Casimir inequalities for a spin-½ Heisenberg branched chain with five sites and two pendant spins per cell

Each cell n ∈ ℤ has spins aₙ, bₙ, cₙ, dₙ and fₙ of length ½ (ħ = 1), and

H = Σₙ [aₙ·bₙ + bₙ·cₙ + bₙ·dₙ + fₙ·bₙ₊₁ + dₙ·fₙ].

Bound the ground-state energy per cell, e, in exact rationals by adding angular momenta.

Bounds and percentage ranges are rounded outwards (lower ends down, upper ends up). The gap and percentages come from the printed bounds.

Averaged over n, let x = ⟨aₙ·bₙ + bₙ·cₙ⟩/2, y = ⟨bₙ·dₙ + fₙ·bₙ₊₁⟩/2 and z = ⟨dₙ·fₙ⟩, so that e = 2x + 2y + z. A block here is two groups of spins, with one coupling inside each and one between them. The pairs in a group of total length A add up to [A(A + 1) − Σs(s + 1)]/2, and groups of lengths A ≥ B have a scalar product in [−B(A + 1), AB]. A block's lowest level, averaged over its images under the lattice's symmetries, is a linear inequality on the means, and a linear program combines these.

Single bonds give x ≥ −3/4, y ≥ −3/4 and z ≥ −3/4, so e ≥ −3/2 − 3/2 − 3/4 = −15/4 = −3.75.

Blocks of three spins:
- b₁·(a₁ + c₁) ≥ −½×(1 + 1), so x ≥ −1/2 (the last optimum had −3/4).
- b₂·(f₁ + d₂) ≥ −½×(1 + 1), so y ≥ −1/2 (was −3/4).
- d₁·(b₁ + f₁) ≥ −½×(1 + 1), so y + z ≥ −1 (was −3/2).
Then e = 2x + y + (y + z) ≥ −1 − 1/2 − 1 = −5/2 = −2.5. An optimal point is x = −1/2, y = −1/2, z = −1/2.

Blocks of four spins:
- b₁·(a₁ + c₁ + d₁) ≥ −½×(3/2 + 1), so 2x + y ≥ −5/4 (was −3/2).
Then e = (2x + y) + (y + z) ≥ −5/4 − 1 = −9/4 = −2.25. An optimal point is x = −5/12, y = −5/12, z = −7/12. Such blocks of five or six gain nothing in x, y and z alone.

All two-group blocks of up to six among seven consecutive spins (ordered a₁, b₁, c₁, d₁, f₁, a₂, …), with 15 unknowns, stay at −9/4.

From above, take products of blocks in which two groups at full length are coupled to their least total spin. The projection theorem gives the moments, and a bond between blocks has their product. Periods of 1 and 2 cells were searched.
- Single spins, repeated every two cells: point a₁, c₁, d₁, b₂, f₂ up and b₁, f₁, a₂, c₂, d₂ down. Then x = −1/4, y = −1/4 and z = −1/4, so e ≤ −5/4 = −1.25.
- Pairs, repeated every cell: couple b₁ with c₁ to a singlet, so that ⟨b₁·c₁⟩ = −3/4; likewise d₁ with f₁; point a₁ up. Then x = (0 − 3/4)/2 = −3/8, y = 0 and z = −3/4, so e ≤ −3/2 = −1.5.
- Up to five spins, repeated every cell: couple a₁ + c₁ (spin 1) with b₁ to total spin ½, pointing up, so that, for example, ⟨a₁·b₁⟩ = −1/2, ⟨aᶻ₁⟩ = 1/3 and ⟨bᶻ₁⟩ = −1/6; couple d₁ with f₁ to a singlet, so that ⟨d₁·f₁⟩ = −3/4. Then x = −1/2, y = 0 and z = −3/4, so e ≤ −7/4 = −1.75.

Numerically, locally translation-invariant density matrices on 11 spins certify e ≥ −1.995 (1 s for the best cluster tried), and a matrix-product state of bond dimension 32 certifies e ≤ −1.983 (2 s). The gap between the rational bounds −9/4 and −7/4 is 0.500, about 25% of |e| ≈ 1.983. By the numerical bounds, the rational lower bound's own error is 51 to 54% of that gap.

The matrix-product state has x = −0.439, y = −0.243 and z = −0.620 (uncertified). Its excess over −9/4 is the sum of each inequality's slack times its multiplier:

inequality | slack | multiplier | product
2x + y ≥ −5/4 | 0.129 | 1 | 0.129
y + z ≥ −1 | 0.137 | 1 | 0.137

These products, from the rounded means, add up to 0.266.